A Delsarte–Yudin test of the axes through an eigenspace embedding of the G2(4) graph as a ground state of 1/r² on ℝP⁶⁴

N = 416 undirected axes in ℝ⁶⁵ act as classical particles. Two at an angle θ have the distance r = sin θ. The energy E sums 1/r² over all 86320 pairs, and E₀ is its minimum. The candidate is the axes through the vertices of the G2(4) graph, which is distance-regular with intersection array {100, 63; 1, 20}, projected on the eigenspace 20 of its adjacency matrix and normalized.

Bounds are rounded outwards (lower ones down, upper ones up). Unlike other decimals, differences from a bound (also as percentages) use its printed value.

A vertex has 100, 315 others at graph distances 1, 2. The eigenvalue equation for the inner products t_i at distance i reads 100t₁ = 20, 1 + 36t₁ + 63t₂ = 20t₁, so they are 1/5, −1/15. Their squares sum to 32/5 over all vertices, which confirms the dimension 416/(32/5) = 65. For axes these inner products are squared.

With t = cos²θ, a pair has f(t) = 1/(1 − t). The zonal polynomials of ℝP⁶⁴ are P₁ = (65t − 1)/64, P₂ = (1541t² − 134t + 1)/1408, P₃ = (119209t³ − 24495t² + 1035t − 5)/95744, … Decimals are calculated from unrounded values, and then rounded.
t | partners n | f | P₁ | P₂ | P₃
1/225 | 315 | 225/224 | −1/90 | 172/556875 | −9.1221×10⁻⁶
1/25 | 100 | 25/24 | 1/40 | −37/27500 | 1181/23375000
So E/N = ½ Σ n f = 40375/192. The candidate's structure factors S_k = 1 + Σ n P_k are S₁ = 0, S₂ = 11914/12375, S₃ = 1.0022, so it's a 1-design. Any configuration's S_k are sums of squares, and for h = Σ c_k P_k,
2E/N = 416c₀ − h(1) + Σ n (f − h) + Σ_(k≥1) c_k S_k.
A bound needs h ≤ f and c₁, c₂, … ≥ 0.

Interpolating f at its own 1/225, 1/225, 1/25, 1/25 gives Newton coefficients 225/224, 50625/50176, 421875/401408, 1.0947792, and h = 1.0161266 + 1.0799355 P₁ + 1.116916 P₂ + 0.87928377 P₃. It proves E₀/N ≥ 209.3082, and misses the candidate by (c₂S₂ + c₃S₃)/2 ≈ 0.978.

With S₁ = 0 the 415 partners have the mean t = 27/2075, so Jensen's inequality suggests a tangent nearby. At t = 1/77, f = 77/76 and f′ = 5929/5776, so the tangent is h = 47663/46930 + (23716/23465) P₁. The slack f − h = (5929/5776)(t − 1/77)²/(1 − t) is nonnegative on [0, 1). Hence E₀/N ≥ (416c₀ − h(1))/2 = (416 × 47663/46930 − 77/38)/2, and
210.2355 ≤ E₀/N ≤ 210.2865.

These bounds differ by 0.0510, which is 9.1% of the 0.560 saved over random positions. Of the slack, 23.3% comes from t = 1/225 and 76.7% from t = 1/25.